Local-energy lower bounds in the S sector of charges −2, −1, +3 with masses 1, 1, 6

Particles 1, 2 and 3 have charges −2, −1, +3 and masses 1, 1, 6, and move in continuous space. With ħ = 1,
H = p₁²/2 + p₂²/2 + p₃²/12 − 6/r₁ − 3/r₂ + 2/r₁₂,
where r₁ and r₂ are measured from particle 3 and p₃ = −p₁ − p₂.
The S sector has L = 0 and even parity. Its continuum starts at E∞ = −108/7, the 1s energy of the pair (1, 3), whose reduced mass is 6/7. Bound the bottom E₁ of its spectrum from below without knowing any higher level, with gaps relative to the binding energy B = E∞ − E₁.

Bounds and the final range are rounded outwards (lower ends down, upper ends up). Gaps come from the printed numbers.

Barta's inequality. Take φ = exp(−S), which needn't be normalizable. Writing ψ = φf gives ⟨H⟩ = ∫ |φ|² Σᵢ|∇ᵢf|²/(2mᵢ) + ⟨Hφ/φ⟩, so E₁ is at least the infimum of the local energy Hφ/φ = V + Σᵢ(ΔᵢS − |∇ᵢS|²)/(2mᵢ). The poles of the potential V cancel if S's slope in each distance is exactly that pair's reduced mass times its attraction, here (6/7) × 6, (6/7) × 3 and −0.5 × 2. That gives S₀ = (36/7)r₁ + (18/7)r₂ − r₁₂ and, with θᵢ the angle at particle i,
Hφ/φ = −142/7 + (36/7) cos θ₁ + (18/7) cos θ₂ − (108/49) cos θ₃.
This is least on a straight line, since a stationary triangle would need all three cosines' coefficients to share a strict sign. With particle 1, 2 or 3 in the middle it is −1228/49, −976/49 or −508/49, so E₁ ≥ −1228/49. Dropping the repulsion and p₃² gives −22.5, which is better. From above, 140 Hylleraas terms give E₁ ≤ −15.9902, which sets the scale B ≈ 0.5616.

Cubic corrections. Take S = S₀ + P/(ℓ² + r₁² + r₂²) with ℓ = 0.4, where the cubic P leaves those slopes unchanged wherever two particles meet. Hφ/φ is concave in P, so the best P solves a convex problem. Its terms were dropped one at a time, always the one least missed on a sample of triangles. The table admits them in the reverse order, and gives the best bound so far:
term added | E₁ ≥ | gap/B
r₂(r₁² − r₁₂²) | −1228/49 | 16
r₁₂² | −22.4 | 11
r₁³ | −19.84 | 6.9
r₂³ | −19.54 | 6.3
r₁₂³ | −19.51 | 6.3
[r₁r₂(r₁ + r₂ − r₁₂) + r₁₂(r₁² + r₂²)/2] | −19.28 | 5.9
r₁(r₂² − r₁₂²) | −18.28 | 4.1
r₁² | −17.96 | 3.5
r₂² | −17.7 | 3.0
r₁₂(r₁² − r₂²) | −17.69 | 3.0
With all the terms, ℓ = 0.2 gives −17.85, ℓ = 0.9 gives −18 and ℓ = 2 gives −19.13.

Certificates. Clearing denominators turns Hφ/φ − E into a polynomial of degree 11, and its Bernstein coefficients are checked to be nonnegative on boxes of size and shape that cover all triangles, however large. With P's coefficients rounded, which can cost a little,
P = 0.21r₁₂² − 0.74r₂(r₁² − r₁₂²) proves E₁ ≥ −22.41;
P = 0.21r₁₂² − 0.65r₁³ − 0.49r₂(r₁² − r₁₂²) proves E₁ ≥ −19.88;
P = 0.41r₁² + 0.27r₂² + 0.083r₁₂² − 1.4r₁³ − 0.82r₂³ − 0.41r₁₂³ − 0.69r₁(r₂² − r₁₂²) − 0.99r₂(r₁² − r₁₂²) + 0.85[r₁r₂(r₁ + r₂ − r₁₂) + r₁₂(r₁² + r₂²)/2] proves E₁ ≥ −17.79. On a few triangles, the local energy of S₀ compares as follows with that for the last P, whose three parts use the unrounded slopes:
r₁, r₂, r₁₂ | Hφ/φ for S₀ | S's three slopes | V | terms linear in S | quadratic term | Hφ/φ
0.1, 0.2, 0.1 | −25.1 | 5.28, 2.63, −0.705 | −55.0 | 64.0 | −25.0 | −16.0
0.1, 0.2, 0.2 | −17.3 | 5.30, 2.74, −0.547 | −65.0 | 72.7 | −19.6 | −11.9
0.1, 0.2, 0.3 | −10.4 | 5.38, 2.92, −0.507 | −68.3 | 77.4 | −15.3 | −6.2
0.1, 0.5, 0.6 | −10.4 | 5.23, 2.23, −0.0438 | −62.7 | 65.3 | −16.6 | −14.0
0.2, 0.1, 0.1 | −19.9 | 5.09, 2.68, −0.734 | −40.00 | 46.05 | −20.31 | −14.26
0.2, 1, 1 | −17.5 | 5.08, 1.64, 0.220 | −31.0 | 31.3 | −17.3 | −17.0
0.4, 0.5, 0.1 | −25.1 | 4.62, 2.21, −0.714 | −1.000 | 4.959 | −19.245 | −15.286
0.5, 0.2, 0.4 | −17.8 | 4.06, 2.68, −0.239 | −22.00 | 22.96 | −14.33 | −13.37

What holds the cubic bound down at ℓ = 0.4. The dual optimum (uncertified) is a distribution over the triangles where Hφ/φ is least. Each row merges nearby triangles and shows the heaviest:
weight | r₁, r₂, r₁₂
58% | 0.291, 0.595, 0.758
13% | infinitely large, as ≈ 0 : 1.00 : 1.00 (flat)
12% | 0.190, 0.190, ≈ 0 (flat)
11% | infinitely large, as 1.00 : 1.00 : ≈ 0 (flat)
4% | ≈ 0, 0.524, 0.524 (flat)
2% | 0.371, ≈ 0, 0.371 (flat)
< 1% | all others

Higher degrees. Take S = S₀ + P/(ℓ² + r₁² + r₂²)ⁿ, with P of degree 2n + 1 and ℓ from a coarse scan:
n | coefficients | ℓ | E₁ ≥ | gap/B | seconds
1 | 10 | 0.4 | −17.69 | 3.0 | 0.8
2 | 40 | 0.6 | −16.189 | 0.35 | 4
3 | 98 | 0.4 | −16.0242 | 0.061 | 30
So −16.0242 ≤ E₁ ≤ −15.9902. The binding energy lies between 0.5616 and 0.5957.